Free energy of the Blume–Capel model on the honeycomb lattice with third neighbours

The infinite honeycomb lattice with third neighbours has sites A and B in each cell (x,y). The bonds are A–B, A–B(−1,0), A–B(0,−1), A–B(−1,−1), A–B(−1,1), A–B(1,−1) and their translates, where a bare letter means cell 0. Each site has a spin σ = +1, 0 or −1. The Boltzmann weight has a factor (3/4)^(σᵢσⱼ) for each bond and (2/3)^(σᵢ²) for each site. Z sums these weights on a box of N sites with free boundaries. Bound p = lim (ln Z)/N, which is −βf per site.

Bounds are rounded outwards (lower ones down, upper ones up). Gaps and percentages come from the printed numbers, unless stated otherwise.

Give the states +, 0, − independent probabilities (2/7, 3/7, 2/7) on every site. By Gibbs–Bogoliubov, p is at least any state's entropy plus its mean log weight, here 1.07899 + (4/7) ln(2/3), so p ≥ 0.8472.

Order the sites by y, then x, then letter, and write the weight as a product of one factor W per site, which depends on that site and on a few earlier ones, its shield. Summing over the last site turns its W into a number R(shield), and so on backwards, so each site multiplies Z by between min R and max R. Moving a positive factor from some sites in one W to their translates in another leaves p unchanged, and can make R more even. Each site is numbered 0, and its shield 1, 2, … is the first k of its list, but always includes those before the semicolon, with which it interacts.
A: B(−1,0), B(1,−1), B(0,−1), B(−1,−1); A(1,−1), B(−2,0), B(2,−1)
B: A, A(1,−1); B(−1,0), B(2,−1), B(1,−1), B(0,−1), B(−2,0)
Shield states are listed up to reversing all spins.

With nothing moved, only the sites that interact with site 0 matter.
A: W = (3/4)^(σ₀σ₁ + σ₀σ₂ + σ₀σ₃ + σ₀σ₄) · (2/3)^(σ₀²). The 41 sums run from R(++−−) = 2×0.6667 + 1 ≈ 2.333 to R(++++) = 0.211 + 1 + 2.107 = 3.318.
B: W = (3/4)^(σ₀σ₁ + σ₀σ₂) · (2/3)^(σ₀²), so R(++) = 3/8 + 1 + 32/27 = 553/216, R(+0) = R(0+) = 1/2 + 1 + 8/9 = 43/18, R(+−) = R(00) = 2×2/3 + 1 = 7/3.
Hence, rounding outwards, 2.333 × 7/3 ≤ e^(2p) ≤ 3.318 × 553/216, and 0.847 ≤ p ≤ 1.070.

At k = 3, move factors from 2,3 of A to 0,3 of B and 3,4 of A to 0,3 of B.
A: W = (3/4)^(σ₀σ₁ + σ₀σ₂ + σ₀σ₃ + σ₀σ₄) · (2/3)^(σ₀²) · (14/15)^(σ₂σ₃ + σ₃σ₄). The 41 sums run from R(+0−−) = 0.830 + 0.933 + 0.467 = 2.230 to R(++−+) = 0.430 + 1.148 + 1.361 = 2.939.
B: W = (3/4)^(σ₀σ₁ + σ₀σ₂) · (2/3)^(σ₀²) · (15/14)^(2σ₀σ₃), so R(+++) = 2.463, R(++0) = 2.560, R(++−) = 0.3267 + 1 + 1.3605 ≈ 2.687, R(+0+) = R(0++) = 2.348, R(+00) = R(0+0) = 2.389, R(+0−) = R(0+−) = 2.456, R(+−+) = R(+−−) = R(00+) = 2.346, R(+−0) = R(000) = 2×0.6667 + 1 ≈ 2.333.
Hence, rounding outwards, 2.229 × 2.333 ≤ e^(2p) ≤ 2.939 × 2.688, and 0.824 ≤ p ≤ 1.034.

Next, arbitrary moved factors are optimized for each side separately, the lower one by a local search. The upper bound is then the Markov entropy decomposition, which replaces the entropy per site by that of a site given its shield. Gaps are relative to Δ = p − 0.8283, the gain over uniformly random states, which is 0.0687 at the midpoint of the best bounds.
k | shield states | p ≥ | p ≤ | gap/Δ | time
2 | 46 | 0.847 | 0.991 | 210% | 0.2 s
3 | 55 | 0.847 | 0.957 | 160% | 0.2 s
4 | 82 | 0.847 | 0.947 | 146% | 0.2 s
5 | 244 | 0.866 | 0.929 | 92% | 0.6 s
6 | 730 | 0.872 | 0.919 | 68% | 0.9 s
7 | 2,188 | 0.885 | 0.909 | 35% | 11 s

Adding B(2,−1) for A and B(−2,0) for B at k = 7 divides the gap by 2.0, while adding B(2,−1) for B at k = 4 removes 9.1% of it. The table's lower bounds first beat the product state's at k = 5. The Bethe approximation, 0.8900, is not excluded by the bounds. At k = 5, the upper bound is 1.070 with nothing moved, 0.991 with one-site factors, 0.930 with pairs and 0.929 with triples, as with all factors. Leaving one site that doesn't interact with site 0 out of a k = 5 shield raises the unrounded upper bound by these shares of Δ: for A, A(1,−1) 12%; for B, B(−1,0) 20%, B(2,−1) 18%, B(1,−1) 10%.

The local distribution that attains the k = 7 upper bound has, uncertified, ⟨σᵢσⱼ⟩ = −0.192 and ⟨σᵢ²⟩ = 0.636, against 0 and 0.571 in the product state. With the weight (2/3)^(σᵢ²) changed to w^(σᵢ²), w = 4/9 gives p ≤ 0.675 and w = 1 gives p ≤ 1.189. As p is convex in ln w, with slope ⟨σᵢ²⟩, chords to p ≥ 0.885 prove 0.51 ≤ ⟨σᵢ²⟩ ≤ 0.75, averaged over sites.